A moment hierarchy for spins 1/2 on a polyhedron of 20 triangles and 8 quadrilaterals

All 20 sites have spin s = 1/2. H = Σ J Sᵢ·Sⱼ over 46 bonds:
J = 1 on the path 1–2–…–20, 1–3, 1–4, 1–16, 2–14, 2–15, 3–13, 4–7, 5–7, 5–9, 5–13, 6–8, 6–9, 7–16, 8–10, 8–16, 9–13, 10–12, 11–16, 11–20, 12–20, 13–19, 14–18, 14–19, 15–17, 15–18, 17–19, 17–20
It has 1,048,576 states and 8 site symmetries. Enclose its ground-state energy E₀.

Bounds are rounded outwards (lower ones down, upper ones up). Gaps and percentages come from the printed bounds.

Luttinger–Tisza. As a matrix, J + diag(μ) ⪰ 0 for μ = 2 on {1,3,5,7,8,9,11,12,14,15,17,19}, 3.5 on {2,4,10,20}, 3 on {6,18} and 5 on {13,16}. Then H + ½Σ μSᵢ² is a sum of squares, and E₀ ≥ −½Σ μ s(s+1) = −½(12×2×0.75 + 4×3.5×0.75 + 2×3×0.75 + 2×5×0.75) ≥ −20.250. With s² instead, unentangled states have ⟨H⟩ ≥ −6.750.

Or split H into solvable pieces and their symmetry images, and add up the minima. S(A) sums the spins on the sites A:
  (3/4) S₁₃·S(3,5,9,12,14,19) ≥ −(3/4)×(1/2)×(3 + 1) = −3/2; likewise S₁₆·S(1,7,8,11,15,17)
  (1/4) S₂·S(1,3,14,15) ≥ −(1/4)×(1/2)×(2 + 1) = −3/8; likewise S₄·S(1,3,5,7), S₁₀·S(8,9,11,12) and S₂₀·S(11,12,17,19)
  (1/4) S₁·S(2,4,16) ≥ −(1/4)×(1/2)×(3/2 + 1) = −5/16; likewise S₃·S(2,4,13), S₁₁·S(10,16,20) and S₁₂·S(10,13,20)
  (1/4) S(1,2,3)² ≥ (1/4)×(1/2)×(3/2) = 3/16; likewise S(1,3,4)², S(10,11,12)² and S(11,12,20)²
  (3/8) S(2,14,15)² ≥ (3/8)×(1/2)×(3/2) = 9/32; likewise S(4,5,7)², S(8,9,10)² and S(17,19,20)²
  (1/8) S(5,6,7)² ≥ (1/8)×(1/2)×(3/2) = 3/32; likewise S(6,8,9)², S(14,15,18)² and S(17,18,19)²
  (3/8) S(5,6,9)² ≥ (3/8)×(1/2)×(3/2) = 9/32; likewise S(6,7,8)², S(14,18,19)² and S(15,17,18)²
  (1/8) S(5,9,13)² ≥ (1/8)×(1/2)×(3/2) = 3/32; likewise S(7,8,16)², S(13,14,19)² and S(15,16,17)²
Pairs in several pieces get their full J: 1/2 + 2×1/4 = 1 on 1–2; 2×1/2 = 1 on 1–3; 3/4 + 1/4 = 1 on 1–16, 2–14, 5–6, 5–7, 5–9, 5–13 (and pairs equivalent by symmetry). Subtract the squares' s(s+1) terms, 15×(3/4) = 45/4. So E₀ ≥ −2×3/2 − 4×3/8 − 4×5/16 + 4×3/16 + 4×9/32 + 4×3/32 + 4×9/32 + 4×3/32 − 45/4 = −53/4. Luttinger–Tisza's optimum would make 0.75 S₁₃·S(3,5,9,12,14,19) ≈ −2.8, below its minimum.

Singlets on 1–16, 2–3, 4–7, 5–9, 6–8, 10–12, 11–20, 13–19, 14–18, 15–17 give E₀ ≤ −10×0.75 = −7.5.

Matrix-product states of spin 0 keeping 10, 30, 100 and 250 multiplets (3 s) certify E₀ ≤ −10.632, −10.675, −10.678 and −10.678. From below, minimize ⟨H⟩ over moments that obey ⟨O†O⟩ ≥ 0 for O in a growing span of operators, and two commutator conditions that any ground state meets. Quadratics are Sᵢ·Sⱼ, Sᵢ×Sⱼ and the symmetric traceless tensors SᵢᵃSⱼᵇ. Gaps are relative to the best trial energy, −10.678:
  the identity and the 20 spins, which is Luttinger–Tisza with the best μ (36 moments, <0.1 s): E₀ ≥ −20.250, gap 90%
  + quadratics on the 46 bonds (402 moments, 0.3 s): E₀ ≥ −11.647, gap 9.1%
  + quadratics on 122 pairs within distance 2 (1595 moments, 3 s): E₀ ≥ −11.317, gap 6.0%
  + quadratics on all 190 pairs (1986 moments, 8 s): E₀ ≥ −11.169, gap 4.6%
  + ⟨[H, Sᵢ·Sⱼ×Sₖ]⟩ = 0 (1986 moments, 10 s): E₀ ≥ −11.150, gap 4.4%
  + ⟨[O†, [H, O]]⟩ ≥ 0 (1986 moments, 41 s): E₀ ≥ −11.065, gap 3.6%
So −0.5533 ≤ E₀/20 ≤ −0.5339. Entanglement gains at least −6.75 + 10.678 = 3.928, and the enclosure's width, 0.387, is 9.9% of that.

The quadratics gain 9.081 in reaching −11.169. That bound falls to −11.371 (2% of the gain lost) without Sᵢ·Sⱼ, falls to −11.323 (2% of the gain lost) without Sᵢ×Sⱼ and falls to −11.188 (under 1% of the gain lost) without the tensors.

Uncertified mean ⟨Sᵢ·Sⱼ⟩ in the last relaxation (trial state in brackets), for 58 of the 190 pairs:
  distance 1: −0.367 (−0.395) on 8 pairs like 1–2, 0.102 (0.189) on 2 pairs like 1–3, −0.347 (−0.352) on 4 pairs like 1–16, −0.225 (−0.175) on 8 pairs like 2–14, −0.249 (−0.240) on 8 pairs like 5–6, −0.195 (−0.233) on 4 pairs like 5–7, −0.192 (−0.232) on 4 pairs like 5–9
  distance 2: 0.071 (0.089) on 8 pairs like 1–5
  distance 3: −0.123 (−0.132) on 8 pairs like 1–6
  distance 4: 0.112 (0.113) on 4 pairs like 2–6
The pieces' gap of 24% arises as the trial state's unrounded correlations give 0.75 S₁₃·S(3,5,9,12,14,19) ≈ −1.02 against −1.5, 0.25 S₂·S(1,3,14,15) ≈ −0.29 against −0.375, 0.25 S₁·S(2,4,16) ≈ −0.29 against −0.3125, 0.25 S(1,2,3)² ≈ 0.26 against 0.1875, 0.375 S(2,14,15)² ≈ 0.41 against 9/32, 0.125 S(5,6,7)² ≈ 0.10 against 3/32, 0.375 S(5,6,9)² ≈ 0.31 against 9/32 and 0.125 S(5,9,13)² ≈ 0.14 against 3/32.

With ⟨H⟩ at most the trial energy, quadratics and commutators certify that in any ground state ⟨Sᵢ·Sⱼ⟩, averaged over the 2 pairs like 1–3, is in [−0.339, 0.247], which leaves its sign open. Likewise S(S+1) ≤ 3.7, so the total spin is at most 1.